Certified correlations of a spin-(5/2, ½, ½) Heisenberg strip with three sites, one triangle and one pendant spin per cell

Each cell n ∈ ℤ has spins aₙ, bₙ and cₙ of lengths 5/2, ½ and ½ (ħ = 1), and

H = Σₙ [aₙ·bₙ + 1.5 (aₙ·cₙ + cₙ·aₙ₊₁) + aₙ·aₙ₊₁].

Bound the mean of O = aₙ·aₙ₊₁, averaged over n, in every ground state, and then other correlations.

Bounds, including those on probabilities, are rounded outwards (lower ones down, upper ones up). Widths and probabilities come from the printed bounds.

The spectrum of O runs from −8.75 to 6.25. A matrix-product state of bond dimension χ = 48 has energy at most U = −9.1622 per cell. A ground state of H is a trial state for H + tΣₙO, so if that operator's energy is at least L(t), then t⟨O⟩ ≥ L(t) − U.

For t = −0.5, that operator is the sum of the translates of

K = a₁·b₁ + 1.5 a₁·c₁ + 1.5 c₁·a₂ + 0.5 a₁·a₂.

The lowest sectors of K begin at −(41 + 4√11)/8 ≈ −6.783 for total spin 0, −6.954 for 1 and −6.354 for 2. So ⟨O⟩ ≤ (−6.954 + 9.1622)/(−0.5) ≤ −4.416.

Averaged over translations, any state's density matrix on the consecutive sites c₁, a₂, b₂, c₂, a₃, b₃, c₃, a₄ (written c₁…a₄) has equal marginals on its first and last five spins. Minimizing the energy over all such matrices, at round values of t picked with hindsight from the optimization below, gives:

t | L(t) | ⟨O⟩
−1 | −6.124 | ≤ −3.038
−0.5 | −6.410 | ≤ −5.504
−0.2 | −8.1837 | ≤ −4.892
1 | −16.515 | ≥ −7.353
2 | −23.824 | ≥ −7.331
5 | −46.031 | ≥ −7.374

With t optimized for each side, and shown rounded, the interval closes as follows. Each row rests on separate certificates, which are not printed. Widths are fractions of the operator's spectral range.

best cluster tried of each length, by L(0) | L(0) | best t (lower, upper) | ⟨O⟩ | width | time
a₁…a₂ | −10.812 | 11, −0.7173 | −8.733 to −5.038 (valid, but perhaps not optimal) | 25% | 0.7 s
a₁…b₂ | −10.458 | 9.7, −0.6923 | −8.730 to −5.075 | 24% | 0.2 s
a₁…c₂ | −10.458 | 9.7, −0.6924 | −8.730 to −5.075 | 24% | 0.4 s
a₁…a₃ | −9.496 | 1.663, −0.4724 | −7.329 to −5.477 | 12% | 1 s
c₁…a₄ | −9.475 | 1.638, −0.492 | −7.329 to −5.505 | 12% | 5 s

Without any U, c₁…a₄ allows −7.501 to 6.25; with U = −7.781 (χ = 1), −7.498 to −3.282; with U = −8.745 (χ = 2), −7.448 to −4.722; with U = −9.016 (χ = 4), −7.396 to −5.219; with U = −9.114 (χ = 8), −7.355 to −5.409.

The same method bounds other means. The last two columns, from the density matrix that gives L(0) and from the trial state, are uncertified.

operator | spectral range | proved on c₁…a₄ | width | at L(0) | trial state
aₙ·bₙ | 3 | −1.75 to −1.118 | 21% | −1.603 | −1.574
aₙ·cₙ | 3 | −1.75 to 1.244 | 99.8% | −0.260 | 0.742
cₙ·aₙ₊₁ | 3 | −1.75 to 1.229 | 99% | −0.569 | −1.595
aₙ·aₙ₊₁ | 15 | −7.329 to −5.505 | 12% | −6.629 | −6.308
bₙ·cₙ | 1 | −0.421 to 0.25 | 67% | 0.035 | −0.104
bₙ·aₙ₊₁ | 3 | 0.484 to 1.25 | 26% | 1.128 | 1.050
cₙ·bₙ₊₁ | 1 | −0.440 to 0.25 | 69% | 0.080 | 0.215
bₙ·bₙ₊₁ | 1 | −0.552 to 0.072 | 62% | −0.251 | −0.233
cₙ·cₙ₊₁ | 1 | −0.473 to 0.25 | 72% | 0.063 | −0.071

These averages over n have consequences. The spins aₙ and bₙ add up to 2 with mean probability 78.9 to 100.0%. The spins aₙ and cₙ add up to 2 with mean probability 0.2 to 100.0%. The spins cₙ and aₙ₊₁ add up to 2 with mean probability 0.7 to 100.0%. The signs of ⟨aₙ·cₙ⟩, ⟨cₙ·aₙ₊₁⟩, ⟨bₙ·cₙ⟩, ⟨cₙ·bₙ₊₁⟩, ⟨bₙ·bₙ₊₁⟩ and ⟨cₙ·cₙ₊₁⟩ stay open.